Classical spins with Kitaev and off-diagonal terms on the kagome lattice, with J₁, K₁, Γ₁ and J₂

The infinite kagome lattice consists of the integer points (x, y) with x and y not both even, with metric R² = x² + xy + y². Each site has a classical unit vector S in three dimensions, and each pair of class 1 has the energy J₁ S·S′ + K₁ S_γS′_γ − Γ₁ n_αn_β(S_αS′_β + S_βS′_α) and each pair of class 2 has the energy J₂ S·S′. For the separation (x, y) from S to S′, n is the shortest integer vector along (x + y, −x, −y), γ is the axis on which n vanishes, and α, β are the axes on which n is not zero.

class | R² | example | pairs per site
1 | 1 | (1,0) to (0,1) | 2
2 | 3 | (−1,0) to (0,1) | 2

Bound the ground-state energy per site, E₀, for (J₁, K₁, Γ₁, J₂) = (4, 2, 1, −3), (1, −2, 1, −1), (5, −4, −4, −2) and (−3, 3, 4, 1).

Decimal bounds are rounded outwards (lower ones down, upper ones up). Gaps come from the printed bounds.

The Luttinger–Tisza method relaxes |S| = 1 on every site to ⟨|S|²⟩ = 1 on average. The energy is then a quadratic form in Fourier modes, so E₀ ≥ min λ(k), where λ is the lowest eigenvalue of Λ = ½ Σ M e^(ik·r), summed over the separations r from one sublattice to another, with M the matrix of a bond S·MS′. Here k·r = ux + vy, and the sublattices are those of (0,1), (1,0) and (1,1). The nonzero upper entries are
Λ(1x,2x) = J₁ cos(u−v) + K₁ cos(u−v) + J₂ cos(u+v)
Λ(1x,3x) = Λ(1y,3y) = J₁ cos u + J₂ cos(u−2v)
Λ(1x,3y) = Λ(1y,3x) = Γ₁ cos u
Λ(1y,2y) = Λ(1z,2z) = J₁ cos(u−v) + J₂ cos(u+v)
Λ(1y,2z) = Λ(1z,2y) = Γ₁ cos(u−v)
Λ(1z,3z) = J₁ cos u + K₁ cos u + J₂ cos(u−2v)
Λ(2x,3x) = Λ(2z,3z) = J₁ cos v + J₂ cos(2u−v)
Λ(2x,3z) = Λ(2z,3x) = Γ₁ cos v
Λ(2y,3y) = J₁ cos v + K₁ cos v + J₂ cos(2u−v)

Symmetric points of the zone, with some exact eigenvalues, are:
k₁ = (0°, 0°): −J₁ − K₁ − Γ₁ − J₂, and eight more
k₂ = (90°, 0°): J₁ − Γ₁ − J₂, J₂ − J₁ − Γ₁, J₂ − J₁ − K₁, 0 (×3), J₁ + K₁ − J₂, J₁ + Γ₁ − J₂, Γ₁ + J₂ − J₁
k₃ = (−60°, 60°): (J₁ + K₁ + Γ₁ − 2J₂)/2, and eight more

For (4, 2, 1, −3), the largest singular value of M is 6 in class 1 and 3 in class 2, so term by term E₀ ≥ −2·6 − 2·3 = −18.
In floating point, λ = −4, −9, −11.3370 at the symmetric points. The least found is −11.3370, at k₃. A grid of N steps along each reciprocal period misses at most B(2π/N)²/8, where B sums bounds on Λ's second derivatives in those phases. With B = 21/2, the grids N = 8, 64, 8192 (refined only where needed, in interval arithmetic) have the least λ = −11.0182, −11.3317, −11.336995, and so prove E₀ ≥ −11.83, −11.3444, −11.3370, in 0.3 s.
Noncoplanar spins, optimized in the 9-site cell with periods (2,2), (−2,4) (directions not listed), have energies per site, coupling by coupling, of (−3.98144, −0.68239, −0.20608, −5.99247) and E ≤ −10.8623. So −11.3370 ≤ E₀ ≤ −10.8623. Relative to the size of the upper bound, the gaps were 66% (terms) and 4.4% (Luttinger–Tisza).

For (1, −2, 1, −1), the largest singular value of M is 2 in class 1 and 1 in class 2, so term by term E₀ ≥ −2·2 − 2·1 = −6.
Here λ = −2.6458, −3, −3.1213 at the symmetric points. The least found is −3.1250, at k = (113°, 45.9°). With B = 7/2, the grids N = 8, 64, 8192 have the least λ = −3.1249, −3.1249, −3.12496, and so prove E₀ ≥ −3.40, −3.1292, −3.1250, in 0.6 s. The eigenvector there would need |S|² = (0.66, 1.17, 1.17) on the sublattices.
Noncoplanar spins, optimized in the 21-site cell with periods (2,2), (−6,8) (directions not listed), have energies (−0.78761, 0.11168, −0.60266, −1.56426) and E ≤ −2.8428. So −3.1250 ≤ E₀ ≤ −2.8428. The gaps were 111% (terms) and 9.9% (Luttinger–Tisza).

For (5, −4, −4, −2), the largest singular value of M is 9 in class 1 and 2 in class 2, so term by term E₀ ≥ −2·9 − 2·2 = −22.
Here λ = −11, −11, −9.2901 at the symmetric points. The least found is −11, at k₁ and k₂. With B = 11, the grids N = 8, 64, 8192 each have the least λ = −11, and so prove E₀ ≥ −11.85, −11.014, −11.0001, in 0.3 s.
Coplanar spins with periods (2,0), (0,2), pointing along [1,1,−2] at (1,0); [1,−2,1] at (0,1); [−2,1,1] at (1,1), have energies (−5, −4/3, −20/3, 2) and E = −11. So −11.0001 ≤ E₀ ≤ −11. The gaps were 100% (terms) and 0.00091% (Luttinger–Tisza, all from the grid and rounding).

For (−3, 3, 4, 1), the largest singular value of M is 7 in class 1 and 1 in class 2, so term by term E₀ ≥ −2·7 − 2·1 = −16.
Here λ = −6.2361, −8, −6.3406 at the symmetric points. The least found is −8, at k₂. With B = 8, the grids N = 8, 64, 8192 each have the least λ = −8, and so prove E₀ ≥ −8.62, −8.0097, −8.0001, in 0.2 s. The eigenvector at (90°, 0°) would need |S|² = (0, 3/2, 3/2) on the sublattices.
Noncoplanar spins, optimized in the 12-site cell with periods (4,0), (0,4) (directions not listed), have energies (−2.59705, −0.12535, −3.83286, −0.86568) and E ≤ −7.4209. So −8.0001 ≤ E₀ ≤ −7.4209. The gaps were 116% (terms) and 7.8% (Luttinger–Tisza).